Ground-state bootstrap of coupled anharmonic modes

On the whole of ℝ², with ħ = 1, H = ½(p_x² + p_y²) + V and
  V = x² + 0.1x⁴ + 2y² + 0.5y⁴ + 0.25x²y + 0.25x²y² − 0.5x³.
Bound the ground energy E₀ on both sides.

Bounds, including derived ones, are rounded outwards (lower ones down, upper ones up). Widths, growth factors and percentages come from the printed numbers, and keep two significant digits.

The partial derivatives of V are
  V_x = 0.4x³ + 0.5xy² − 1.5x² + 0.5xy + 2x
  V_y = 0.5x²y + 2y³ + 0.25x² + 4y
Stationarity, ⟨[H, O]⟩ = 0, gives
  O = xp_x: ⟨p_x²⟩ = 0.4⟨x⁴⟩ + 0.5⟨x²y²⟩ − 1.5⟨x³⟩ + 0.5⟨x²y⟩ + 2⟨x²⟩
  O = yp_y: ⟨p_y²⟩ = 0.5⟨x²y²⟩ + 2⟨y⁴⟩ + 0.25⟨x²y⟩ + 4⟨y²⟩
  O = p_x: 0.4⟨x³⟩ + 0.5⟨xy²⟩ − 1.5⟨x²⟩ + 0.5⟨xy⟩ + 2⟨x⟩ = 0
  O = p_y: 0.5⟨x²y⟩ + 2⟨y³⟩ + 0.25⟨x²⟩ + 4⟨y⟩ = 0
So E₀ = ⟨ε⟩, with ε = 0.3x⁴ + 0.75x²y² + 1.5y⁴ − 1.25x³ + 0.625x²y + 2x² + 4y².

Every state has ⟨O†O⟩ ≥ 0, and the ground state also has ⟨O†[H, O]⟩ ≥ 0, as O cannot lower its energy. For O = ∂_x + W, with a polynomial W, these are ⟨P⟩ ≥ 0 and ⟨N⟩ ≥ 0, where
  P = xV_x + W² − W_x, N = ½V_xx − 2WV_x + 0.5|∇W|², and likewise in the other variables.

From below:
  O = ∂_x − 0.3 + 1.4x − 0.3x² + 0.1y²: P₁ = 0.49x⁴ + 0.44x²y² + 0.01y⁴ − 2.34x³ + 0.5x²y + 0.28xy² + 4.14x² − 0.06y² − 0.24x − 1.31
  O = ∂_y + 2.2y + 0.1x²: P₂ = 0.01x⁴ + 0.5x²y² + 2y⁴ + 0.69x²y + 8.84y² − 2.2
  ε − 0.51P₁ − 0.5P₂ − 0.03V_x = 0.0451x⁴ + 0.2756x²y² + 0.4949y⁴ − 0.0686x³ + 0.025x²y − 0.1578xy² − 0.0664x² − 0.015xy − 0.3894y² + 0.0624x + 1.7681
This equals 1.687 + vᵀGv, where the positive pivots of G's Gaussian elimination show that it is a sum of squares:
  v = (y², xy, x², x, 1), G = [0.4949, 0, 0.118, −0.0789, −0.1947; 0, 0.0396, 0, 0.0125, −0.0075; 0.118, 0, 0.0451, −0.0343, −0.0494; −0.0789, 0.0125, −0.0343, 0.0324, 0.0312; −0.1947, −0.0075, −0.0494, 0.0312, 0.0811], pivots ≈ 0.49, 0.040, 0.017, 0.0017, 0.0025
Hence E₀ ≥ 1.687.

From above:
  O = ∂_x + 1.5x: N₃ = −1.2x⁴ − 1.5x²y² + 4.5x³ − 1.5x²y − 5.4x² + 0.25y² − 1.5x + 0.25y + 2.125
  O = ∂_y + 2.5y: N₄ = −2.5x²y² − 10y⁴ − 1.25x²y + 0.25x² − 17y² + 5.125
  −ε − 0.41N₃ − 0.21N₄ − 0.14V_x + 0.02V_y = 0.192x⁴ + 0.39x²y² + 0.6y⁴ − 0.651x³ + 0.2625x²y − 0.07xy² + 0.04y³ + 0.3765x² − 0.07xy − 0.5325y² + 0.335x − 0.0225y − 1.9475
This equals −2.13 + vᵀGv:
  v = (y², xy, x², y, x, 1), G = [0.6, 0, 0.08, 0.02, −0.068, −0.28; 0, 0.23, 0, 0.033, 0.098, 0.0076; 0.08, 0, 0.192, 0.03325, −0.3255, −0.114; 0.02, 0.033, 0.03325, 0.0275, −0.0426, −0.01125; −0.068, 0.098, −0.3255, −0.0426, 0.6045, 0.1675; −0.28, 0.0076, −0.114, −0.01125, 0.1675, 0.1825], pivots ≈ 0.60, 0.23, 0.18, 0.017, 0.0028, 0.013
Hence E₀ ≤ 2.13.

Give weight 1 to x and y and weight 2 to each momentum. Both conditions, for all O up to a total weight, and stationarity, for products of two such O, form a semidefinite program in the moments. Its least and greatest ⟨H⟩ bound E₀, and its duals are checked exactly. The width between the bounds is relative to the zero-point energy, E₀ − min V ≈ 1.77.

constraints | free moments | lower | upper | width | seconds
⟨V⟩ with position moments only | 14 | −0.0001 | none | — | 0.01
weight 2, without ⟨O†[H, O]⟩ ≥ 0 | 11 | 1.702 | none | — | 0.02
weight 2 (8 operators) | 17 | 1.702 | 1.98 | 0.16 | 0.02
weight 3 (16 operators) | 35 | 1.7667 | 1.7714 | 0.0027 | 0.07
weight 4 (30 operators) | 52 | 1.7678701 | 1.767941 | 4.0×10⁻⁵ | 0.4
weight 5 (50 operators) | 85 | 1.76787545 | 1.76787548 | 1.7×10⁻⁸ | 2

Trial states give E₀ ≤ 1.7696 (Hartree product) and E₀ ≤ 1.76787547 (44 oscillator states a variable). The bootstrap's upper bound passes the first at weight 4.

With constraints left out at weight 3, each bound's distance from the opposite end of the best interval, [1.76787545, 1.76787547], grows by the factor in brackets:

restriction | lower | upper
momenta appear in no product | 1.7648 (×2.6) | 1.94 (×49)
no O above weight 2 mixes variables | 1.7643 (×3.0) | 1.783 (×4.3)
⟨O†O⟩ only without momenta | 1.05 (×610) | 1.853 (×24)
⟨O†O⟩ only to weight 2 | 1.702 (×56) | 1.94 (×49)
no O of weight 3 acts on y | 1.717 (×43) | 1.854 (×24)

The same constraints bound other means. The further columns are uncertified.

mean of | certified at weight 3 | a loose optimum at weight 2, without ⟨O†[H, O]⟩ ≥ 0 | Hartree product state
x | [0.2555, 0.2593] | 0.28 | 0.25
y | [−0.0207, −0.0195] | −0.021 | −0.021
x² | [0.4569, 0.4664] | 0.48 | 0.45
y² | [0.2138, 0.2150] | 0.23 | 0.21
xy | [−0.0137, −0.0119] | −0.013 | −0.0053
x⁴ | [0.686, 0.752] | 0.36 | 0.68
p_x² | [0.6571, 0.6624] | 0.62 | 0.66

The covariance of x and y is in [−0.0088, −0.0065], so they are anticorrelated. A Gaussian with variances 0.37 and 0.21, centred at (0.25, −0.02), gives E₀ ≤ 1.7822, above the best upper bound by 0.81% of the zero-point energy. The harmonic approximation min V + ½Σω, with min V ≈ 0 and ω ≈ 1.414, 2, gives 1.707, which is provably too low.